Lowest level of a quantum-well structure with 200 meV barriers

In this cross-section the outer rectangles reach to infinity. The inner columns are 4, 4 and 6 nm wide, and the inner rows, from the top, 4 and 6 nm high.

  1    2   [3]   4    5
  6   [7]  [8]  [9]  10
 11  [12]  13  [14] [15]
 16  [17]  18  [19]  20

Brackets mark the well material, with V = 0 and effective mass m = 0.2. Elsewhere V = 200 meV and m = 0.22. Bound the lowest level E of −∇·c∇ + V in the plane, where c = (38.1/m) meV·nm², and its binding energy below the continuum of the quantum wells. Where is the coarse lower bound's slack?

Bounds, including those on the binding energy, are rounded outwards (lower ones down, upper ones up). Gaps and binding energies come from the printed bounds.

In meV and nm, c = 190.5 in the well and 173.2 outside. Motion along any one column or row costs at least that line's one-dimensional lowest level ε.

line | well widths | ε ≥
column 1, 6, 11, 16 | no well | 200
column 2, 7, 12, 17 | unbounded | 0
column 3, 8, 13, 18 | unbounded | 0
column 4, 9, 14, 19 | unbounded | 0
column 5, 10, 15, 20 | 6 nm | 28.7
row 1, 2, 3, 4, 5 | 4 nm | 50.1
row 6, 7, 8, 9, 10 | 14 nm | 7.2
row 11, 12, 13, 14, 15 | 4 nm and unbounded | 0
row 16, 17, 18, 19, 20 | 4 nm and 6 nm | 28.7

The outermost lines put the continuum's edge between 28.724 and 28.725. With ε as the potential along the other axis, and the smaller c throughout, the adiabatic bound is E ≥ 5.5 by columns and 9.9 by rows. Hard walls around a 6 nm strip give E ≤ 190.5×π²/36 ≤ 52.3, too high to show binding.

Hersch's method gives each shared border its own number p, and adds p∫ψ² over that border to the energy on one side and −p∫ψ² on the other, which changes nothing in total. Each rectangle then separates into intervals with these Robin coefficients at their ends (c∂ψ/∂n + pψ = 0), and E is at least the lowest rectangle's level. The table gives each interval's two coefficients and its ground state, with rounded constants and coordinates measured within the rectangle, and adds up the exact levels, each rounded down.

rectangle | x ends: ground state | y ends: ground state | level ≥
1 | (open, −92): exp(0.531x) | (−148, open): exp(−0.855y) | 200 − 48.9 − 126.5 = 24.6
2 | (92, −148): cosh(0.855x + 0.73) | (−94, open): exp(−0.543y) | 200 − 126.7 − 51.1 = 22.2
3 | (148, 76): sin(0.445x + 0.52) | (−54, open): exp(−0.283y) | 37.7 − 15.4 = 22.3
4 | (−76, 104): sinh(0.438(6−x) + 0.93) | (−158, open): exp(−0.912y) | 200 − 33.3 − 144.2 = 22.5
5 | (−104, open): exp(−0.601x) | (−140, open): exp(−0.808y) | 200 − 62.5 − 113.2 = 24.3
6 | (open, −186): exp(1.07x) | (16, 148): sin(0.357(4−y) + 0.40) | 200 − 199.8 + 22.0 = 22.2
7 | (186, −50): sinh(0.202x + 0.21) | (64, 94): cos(0.398y − 0.70) | −7.8 + 30.2 = 22.4
8 | (50, −32): sinh(0.135x + 0.57) | (76, 54): cos(0.370y − 0.82) | −3.5 + 26.0 = 22.5
9 | (32, 84): sin(0.265(6−x) + 0.54) | (−20, 158): sin(0.216(4−y) + 0.25) | 13.4 + 8.8 = 22.2
10 | (−84, open): exp(−0.485x) | (−154, 140): cosh(0.889(4−y) + 1.5) | 200 − 40.8 − 137.0 = 22.2
11 | (open, −176): exp(1.02x) | (74, −16): sin(0.0985y + 0.23) | 200 − 178.9 + 1.6 = 22.7
12 | (176, 100): sin(0.480x + 0.48) | (42, −64): cosh(0.338y + 0.78) | 43.9 − 21.9 = 22.0
13 | (−100, −156): cosh(0.907x − 0.75) | (2, −76): cosh(0.443y + 0.026) | 200 − 142.4 − 34.0 = 23.6
14 | (156, 28): sin(0.285x + 0.34) | (26, 20): cos(0.189y − 0.63) | 15.4 + 6.7 = 22.1
15 | (−28, open): exp(−0.147x) | (134, 154): sin(0.371(6−y) + 0.43) | −4.2 + 26.2 = 22.0
16 | (open, −158): exp(0.912x) | (open, −74): exp(0.427y) | 200 − 144.2 − 31.7 = 24.1
17 | (158, 44): sin(0.407x + 0.46) | (open, −42): exp(0.220y) | 31.6 − 9.3 = 22.3
18 | (−44, −174): cosh(1.01x − 0.26) | (open, −2): exp(0.0115y) | 200 − 175.2 − 0.1 = 24.7
19 | (174, 112): sin(0.367x + 0.38) | (open, −26): exp(0.136y) | 25.6 − 3.6 = 22.0
20 | (−112, open): exp(−0.647x) | (open, −134): exp(0.774y) | 200 − 72.5 − 103.7 = 23.8

Hence E ≥ 22.0, set by rectangles 12, 15 and 19. Subdividing tightens this. Each row below uses the optimal p on its grid for the lower bound, and Rayleigh–Ritz with piecewise biquadratic functions for the upper one. Those end in exponential tails.

parts per inner side | per open side | numbers p | lower | upper | gap/binding | time
1 | 1 | 31 | 22.25 | 26.79 | 93% | 6 ms
2 | 2 | 142 | 23.35 | 24.03 | 14% | 20 ms
4 | 4 | 604 | 23.70 | 23.88 | 3.7% | 60 ms
8 | 8 | 2488 | 23.820 | 23.866 | 0.95% | 0.3 s
16 | 17 | 10676 | 23.853 | 23.865 | 0.25% | 2.1 s

It binds by 4.859 to 4.872 meV (the table divides by the first), where the adiabatic bound allows 18.9 and the certificate 6.8.

With undivided rectangles, the best p makes all 20 levels equal, and their Lagrange multipliers act as probabilities. On the best trial state the 20 inequalities have a total slack of 23.865 − 22.25 ≈ 1.6. The shares, uncertified, are:

rectangle | multiplier | trial probability | slack
14 | 38.6% | 43.2% | 17.7%
15 | 25.4% | 24.5% | 8.1%
19 | 17.3% | 16.8% | 8.0%
9 | 11.0% | 9.9% | 16.4%
8 | 3.4% | 1.9% | 4.1%
20 | 0.9% | 1.0% | 23.6%
10 | 0.6% | 0.8% | 10.1%
13 | 0.6% | 0.7% | 7.5%
3 | 1.1% | 0.4% | 0.7%
4 | 0.2% | 0.2% | 2.6%
the other ten together | 0.9% | 0.6% | 1.2%